Free energy of the Blume–Capel model on the dice lattice with two types of bond

The infinite dice lattice has sites A, B and C in each cell (x,y). With a bare letter meaning cell 0, the bonds of type 1 are the translates of A–B, A–B(−1,0) and A–B(0,−1); those of type 2 are the translates of B–C, B–C(−1,0) and B–C(0,−1). Each site has a spin σ = +1, 0 or −1. The Boltzmann weight has a factor (2/3)^(σᵢσⱼ) for each bond of type 1, 2^(σᵢσⱼ) for each bond of type 2 and (1/6)^(σᵢ²) for each site. Z sums these weights on a box of N sites with free boundaries. Bound p = lim (ln Z)/N, which is −βf per site.

Bounds are rounded outwards (lower ones down, upper ones up). Gaps and percentages come from the printed numbers.

Give the states +, 0, − independent probabilities (1/8, 3/4, 1/8) on every site. By Gibbs–Bogoliubov, p is at least any state's entropy plus its mean log weight, here 0.7356 + (1/4) ln(1/6), so p ≥ 0.2876.

Order the sites by y, then x, then letter, and write the weight as a product of one factor W per site, which depends on that site and on a few earlier ones, its shield. Summing over the last site turns its W into a number R(shield), and so on backwards, so each site multiplies Z by between min R and max R. Moving a positive factor from some sites in one W to their translates in another leaves p unchanged, and can make R more even. Each site is numbered 0, and its shield 1, 2, … is the first k of its list, but always includes those before the semicolon, with which it interacts.
A: B(−1,0), B(0,−1); C(−1,0), C(0,−1), B(1,−1), C(1,−1), B(2,−1)
B: A, C(−1,0), C(0,−1); B(1,−1), C(1,−1), B(2,−1), C(2,−1)
C: B; C(1,−1), B(2,−1), B(1,−1), C(2,−1), C(−1,0), B(3,−1)
Shield states are listed up to reversing all spins.

With nothing moved, only the sites that interact with site 0 matter.
A: W = (2/3)^(σ₀σ₁ + σ₀σ₂) · (1/6)^(σ₀²), so R(++) = 2/27 + 1 + 3/8 = 313/216, R(+0) = R(0+) = 1/9 + 1 + 1/4 = 49/36, R(+−) = R(00) = 2×1/6 + 1 = 4/3.
B: W = (2/3)^(σ₀σ₁) · 2^(σ₀σ₂ + σ₀σ₃) · (1/6)^(σ₀²), so R(+++) = 217/144, R(++0) = R(+0+) = 97/72, R(++−) = R(+00) = R(+−+) = 49/36, R(+0−) = R(+−0) = 14/9, R(+−−) = 1/36 + 2 = 73/36, R(0++) = 41/24, R(0+0) = R(00+) = 17/12, R(0+−) = R(000) = 2×1/6 + 1 = 4/3.
C: W = 2^(σ₀σ₁) · (1/6)^(σ₀²), so R(+) = 1/3 + 1 + 1/12 = 17/12, R(0) = 2×1/6 + 1 = 4/3.
Hence 4/3 × 4/3 × 4/3 ≤ e^(3p) ≤ 313/216 × 73/36 × 17/12, and 0.287 ≤ p ≤ 0.476.

At k = 2, move factors from 1 of C to 0 of B and 2,3 of B to 0,2 of C.
A: W = (2/3)^(σ₀σ₁ + σ₀σ₂) · (1/6)^(σ₀²), so R(++) = 2/27 + 1 + 3/8 = 313/216, R(+0) = R(0+) = 1/9 + 1 + 1/4 = 49/36, R(+−) = R(00) = 2×1/6 + 1 = 4/3.
B: W = (2/3)^(σ₀σ₁) · 2^(σ₀σ₂ + σ₀σ₃) · (1/6)^(σ₀²) · (14/13)^(σ₀²) · (5/6)^(σ₂σ₃), so R(+++) = 0.399 + 0.833 + 0.056 = 1.288, R(++0) = R(+0+) = 1.374, R(++−) = R(+−+) = 1.667, R(+00) = 1.389, R(+0−) = R(+−0) = 1.598, R(+−−) = 0.0249 + 0.8333 + 0.8974 ≈ 1.756, R(0++) = 1.469, R(0+0) = R(00+) = 1.449, R(0+−) = 1.631, R(000) = 1.359.
C: W = 2^(σ₀σ₁) · (1/6)^(σ₀²) · (13/14)^(σ₁²) · (6/5)^(σ₀σ₂), so R(++) = 0.371 + 0.929 + 0.064 = 1.364, R(+0) = 0.30952 + 0.92857 + 0.07738 ≈ 1.315, R(+−) = 0.2579 + 0.9286 + 0.0929 ≈ 1.279, R(0+) = 0.200 + 1 + 0.139 = 1.339, R(00) = 2×0.1667 + 1 ≈ 1.333.
Hence, rounding outwards, 4/3 × 1.288 × 1.279 ≤ e^(3p) ≤ 313/216 × 1.756 × 1.365, and 0.262 ≤ p ≤ 0.416.

At k = 3, move factors from 2 of B to 0 of C; 1 of C to 0 of B; 1,2 of B to 0,3 of A and 2,3 of B to 0,2 of C.
A: W = (2/3)^(σ₀σ₁ + σ₀σ₂) · (1/6)^(σ₀²) · (11/12)^(σ₀σ₃), so R(+++) = 0.068 + 1 + 0.409 = 1.477, R(++0) = 1.449, R(++−) = 1.425, R(+0+) = R(0++) = 1.375, R(+00) = R(0+0) = 1.361, R(+0−) = R(0+−) = 1.350, R(+−+) = R(+−−) = R(00+) = 1.335, R(+−0) = R(000) = 2×0.1667 + 1 ≈ 1.333.
B: W = (2/3)^(σ₀σ₁) · 2^(σ₀σ₂ + σ₀σ₃) · (1/6)^(σ₀²) · (13/14)^(σ₂²) · (20/19)^(σ₀²) · (12/11)^(σ₁σ₂) · (7/8)^(σ₂σ₃), so R(+++) = 1.359, R(++0) = 1.383, R(++−) = 0.135 + 1.158 + 0.305 = 1.598, R(+0+) = 1.365, R(+00) = 1.380, R(+0−) = 1.585, R(+−+) = 1.343, R(+−0) = 1.349, R(+−−) = 1.551, R(0++) = 1.418, R(0+0) = 0.326 + 0.929 + 0.081 = 1.336, R(0+−) = 1.434, R(00+) = 1.439, R(000) = 1.351.
C: W = 2^(σ₀σ₁) · (1/6)^(σ₀²) · (14/13)^(σ₀²) · (19/20)^(σ₁²) · (8/7)^(σ₀σ₂), so R(+++) = R(++0) = R(++−) = 0.3897 + 0.9500 + 0.0746 ≈ 1.414, R(+0+) = R(+00) = R(+0−) = 0.341 + 0.950 + 0.085 = 1.376, R(+−+) = R(+−0) = R(+−−) = 0.2984 + 0.9500 + 0.0974 ≈ 1.346, R(0++) = R(0+0) = R(0+−) = 0.205 + 1 + 0.157 = 1.362, R(00+) = R(000) = 2×0.1795 + 1 = 1.359.
Hence, rounding outwards, 1.333 × 1.335 × 1.345 ≤ e^(3p) ≤ 1.477 × 1.598 × 1.415, and 0.290 ≤ p ≤ 0.402.

Next, arbitrary moved factors are optimized for each side separately, the lower one by a local search. The upper bound is then the Markov entropy decomposition, which replaces the entropy per site by that of a site given its shield. Gaps are relative to Δ = p + 0.0959, the gain over uniformly random states, which is 0.407 at the midpoint of the best bounds.
k | shield states | p ≥ | p ≤ | gap/Δ | time
1 | 21 | 0.293 | 0.345 | 13% | 0.2 s
2 | 24 | 0.297 | 0.328 | 7.6% | 0.2 s
3 | 42 | 0.298 | 0.326 | 6.9% | 0.3 s
4 | 123 | 0.3078 | 0.3155 | 1.9% | 0.4 s
5 | 366 | 0.3106 | 0.3126 | 0.49% | 0.8 s
6 | 1,095 | 0.31127 | 0.31181 | 0.13% | 4 s
7 | 3,282 | 0.31141 | 0.31167 | 0.064% | 34 s

Adding B(1,−1) for A, C(1,−1) for B and C(2,−1) for C at k = 5 divides the gap by 3.9, while adding C(−1,0) for A and B(2,−1) for C at k = 3 removes 9.7% of it. The Bethe approximation, 0.31098, lies 0.11% of Δ below the best lower bound. At k = 5, the upper bound is 0.476 with nothing moved, 0.3449 with one-site factors and 0.3126 with pairs, as with all factors.

The local distribution that attains the k = 7 upper bound has, uncertified, ⟨σᵢσⱼ⟩ = −0.036 on type 1, ⟨σᵢσⱼ⟩ = 0.062 on type 2 and ⟨σᵢ²⟩ = 0.288, against 0, 0 and 0.250 in the product state. With the weight (1/6)^(σᵢ²) changed to w^(σᵢ²), the bounds on p are these.
w | product state ≥ | k = 5 ≥ | k = 5 ≤
1/20 | 0.095 | 0.098201 | 0.098230
1/10 | 0.182 | 0.19232 | 0.19268
1/8 | 0.223 | 0.23768 | 0.23844
1/6 | 0.287 | 0.3106 | 0.3126
1/5 | 0.336 | 0.3665 | 0.3699
1/4 | 0.405 | 0.4463 | 0.4527
2/5 | 0.595 | 0.659 | 0.679